Moment hierarchy for the spin-5/2 Heisenberg model on a modulated body-centred cubic lattice, J = (0.5, 1)

Spins 5/2 sit on an infinite body-centred cubic lattice with a periodic pattern of couplings. Its 3D cell has four sites (A1, A2, B1, B2), and B1(0,−1,−1) is B1 shifted by (0,−1,−1) cells. Each cell's 16 bonds form two symmetry classes:
class 1, J₁ = 0.5: A1–B1, A1–B1(0,−1,−1), A1–B2, A1–B2(−1,−1,0), A2–B1, A2–B1(0,−1,−1), A2–B2, A2–B2(−1,−1,0) (making sheets)
class 2, J₂ = 1: A1–B1(1,0,0), A1–B1(0,−1,0), A1–B2(0,−1,0), A1–B2(0,0,1), A2–B1(0,0,−1), A2–B1(−1,−1,−1), A2–B2(−1,0,0), A2–B2(−1,−1,−1) (making sheets)
H = Σ J Sᵢ·Sⱼ counts each bond once, with ħ = 1. Bound the ground-state energy per site, e.

Bounds and proved ranges are rounded outwards (lower ends down, upper ends up). Gaps and percentages come from the printed numbers.

Let c₁, c₂ be the means of ⟨S·S⟩ over each class. Then e = c₁ + 2c₂. Squares give a first bound. Their four-spin terms cancel by S×S = iS, and an unbonded pair is given its extreme S·S.
Let S be A1's spin, and L₁ the sum over B1, B1(0,−1,−1), B2, B2(−1,−1,0) and L₂ the sum over B1(1,0,0), B1(0,−1,0), B2(0,−1,0), B2(0,0,1). For U = −15.8 S − 1.2 L₁ − 2.5 L₂ + iS×(0.5 L₁ + L₂) and V = 39.4 + S·(0.5 L₁ + L₂),
  0 ≤ U†·U + V² = 3736.71 + 91.67 S·L₁ + 183.4 S·L₂ + 3.6275 L₁² + 14.75 L₁·L₂ + 15L₂².
On average S·L₁ = 4c₁, S·L₂ = 4c₂, L₁² ≤ 110, L₁·L₂ ≤ 100 and L₂² ≤ 110, so 366.68 c₁ + 733.6 c₂ ≥ −7260.735.
Multiplying by 0.002726 gives e ≥ −19.79277 + R, with the remainder R = 0.00044 c₁ + 0.00021 c₂ (rounded away from zero). Since c₁ ≥ −35/4 and c₂ ≥ −35/4, R ≥ −0.00569. So e ≥ −19.7985.

Any state bounds e from above. These repeat a unit along the given cell vectors, perhaps with commuting or disjoint gates on top, so that interval arithmetic can evaluate them on the infinite lattice.
optimized unit | repeated by | e ≤
four unentangled spins | (1,0,0) (0,1,0) (0,0,1) | −18.75 + 10⁻⁶
four spins with 16 commuting gates exp(−iθSᶻSᶻ), one a bond, in local axes | (1,0,0) (0,1,0) (0,0,1) | −19.2792
two 6-site clusters | (1,2,1) (1,1,−1) (1,0,0) | −19.0115
two 6-site clusters joined by six 2-site gates | (1,2,1) (1,1,−1) (1,0,0) | −19.0977

The matrix ⟨P†Q⟩ over any list of operators is positive semidefinite in every state. A ground state averaged over symmetries keeps its energy, so entries can be equated under translations and 16 point operations, and many vanish or coincide by spin symmetries and time reversal. Optimizing over the remaining entries, or moments, is a semidefinite program, whose dual certificate is verified in interval arithmetic. Lists are centred on A1 and B1, with 1 included, and reach is the sum of an operator's sites' distances from the centre, in bonds. For example, with A1, B1, B1(1,0,0) as sites 0 to 2, the matrix's real part, summed over components, includes
P \ Q | S₀ | S₁ | S₂ | iS₀×S₁ | iS₀×S₂
S₀ | 35/4 | c₁ | c₂ | −c₁ | −c₂
S₁ | c₁ | 35/4 | ⟨S₁·S₂⟩ | c₁ | 0
S₂ | c₂ | ⟨S₁·S₂⟩ | 35/4 | 0 | c₂
iS₀×S₁ | −c₁ | c₁ | 0 | 1225/16 − c₁ − ⟨(S₀·S₁)²⟩ | (35/4)⟨S₁·S₂⟩ − Re⟨(S₀·S₁)(S₀·S₂)⟩
iS₀×S₂ | −c₂ | 0 | c₂ | (35/4)⟨S₁·S₂⟩ − Re⟨(S₀·S₁)(S₀·S₂)⟩ | 1225/16 − c₂ − ⟨(S₀·S₂)²⟩

rung | operators added (how many at each centre) | moments | e ≥ | relative gap to −19.2792 | uncertified c₁, c₂ | seconds
1 | Sᵢ to reach 1 (9+9) | 15 | −26.2501 | 36% | −8.75, −8.75 | <0.1
2 | Sᵢ to reach 2 (35+35) | 57 | −26.2501 | 36% | −8.75, −8.75 | <0.1
3 | Sᵢ·Sⱼ on bonds to reach 1 (8+8) | 74 | −26.2501 | 36% | −8.75, −8.75 | <0.1
4 | Sᵢ×Sⱼ on bonds to reach 1 (8+8) | 74 | −19.7852 | 2.6% | −6.44, −6.67 | <0.1
5 | rank-2 SᵢSⱼ on bonds to reach 1 (8+8) | 74 | −19.7852 | 2.6% | −6.44, −6.67 | <0.1
6 | products of spins two steps apart to reach 2 (162+162) | 890 | −19.5067 | 1.2% | −6.33, −6.59 | 0.6
7 | three-spin products to reach 2 (112+112) | 1186 | −19.4929 | 1.1% | −6.32, −6.59 | 2
8 | Sᵢ to reach 3 (91+91); Sᵢ·Sⱼ on bonds to reach 3 (64+64); Sᵢ×Sⱼ on bonds to reach 3 (64+64); rank-2 SᵢSⱼ on bonds to reach 3 (64+64) | 3439 | −19.4459 | 0.86% | −6.31, −6.57 | 13
Rank 2 is the symmetric traceless part of the tensor product, and pairs two steps apart get all three products. Three-spin products live on connected triples, as Sᵢ(Sⱼ·Sₖ) and Sᵢ·(Sⱼ×Sₖ). The levels of a three-arm star require 2c₁ + c₂ ≥ −21.25, but rungs 1, 2 and 3 have −26.25, −26.25 and −26.25. Rung 4 has −19.55. Here and below, a list inherits the bound of any list that it contains, where that is higher than its own solve gave.

Starting from rung 7's −19.4929, each group of operators is either dropped or extended by one shell, and the extensions' gains were used to choose rung 8:
operators | e ≥ if dropped | next reach (how many) | moments | e ≥ if extended
Sᵢ | −19.7193 | 3 (91+91) | 2567 | −19.4525
Sᵢ·Sⱼ on bonds | −19.5035 | 3 (64+64) | 1778 | −19.4917
Sᵢ×Sⱼ on bonds | −19.5167 | 3 (64+64) | 2310 | −19.4597
rank-2 SᵢSⱼ on bonds | −19.4930 | 3 (64+64) | 2810 | −19.4929
products of spins two steps apart | −19.7472 | not run | – | –
three-spin products | −19.5067 | not run | – | –
Dropping products of spins two steps apart costs most, 0.2543 or 119% of that rung's gap. Of the extensions that were run, that of Sᵢ gains most, 0.0404 or 19% of that rung's gap. Adding Sᵢ×Sⱼ on bonds gained 6.4649 at first, but only 0.0238 of that is lost by dropping them now.

Rung 8 raises the −19.7985 worked out above to −19.4459, with a separate certificate that isn't printed. So −19.4459 ≤ e ≤ −19.2792, which is 0.5292 to 0.6959 below the unentangled state's −18.75. Quantum Monte Carlo on 864 sites at temperature 1/20 gives an uncertified −19.3700 ± 0.0048, 46% of the way from the lower bound to the upper. Minimizing and maximizing a mean under rung 7 and e ≤ −19.2792 bounds it too.
symmetry-averaged mean | rung 8, uncertified | best trial state | proved range
c₁ | −6.312 | −6.281 | −6.568 to −5.888
c₂ | −6.567 | −6.499 | −6.696 to −6.355
S·S on A1–A2 (2 steps) | 6.079 | not run | ≥ 5.040
S·S on A1–A2(1,0,0) (2 steps) | 6.125 | not run | 5.685 to 6.247
S·S on A1–B1(0,0,1) (3 steps) | −6.094 | not run | −6.474 to −5.372
S·S on A1–B1(0,0,−1) (3 steps) | −6.083 | not run | −6.537 to −4.841
S·S on A1–A1(1,0,1) (4 steps) | 6.106 | not run | not run

At other values of the spin S, rung 7 and a state with commuting gates, its repeating unit and angles chosen afresh for each row, give these bounds, beside the rung's uncertified means, all divided by S²:
S | e/S² ≥ | e/S² ≤ | relative gap | c₁ | c₂ | S·S on A1–A2
1/2 | −3.6809 | −3.4507 | 6.7% | −1.04 | −1.32 | 0.88
1 | −3.3195 | −3.2167 | 3.2% | −1.03 | −1.15 | 0.94
3/2 | −3.2054 | −3.1426 | 2.0% | −1.02 | −1.09 | 0.96
2 | −3.1508 | −3.1062 | 1.4% | −1.01 | −1.07 | 0.97
3 | −3.0981 | −3.0703 | 0.91% | −1.01 | −1.04 | 0.98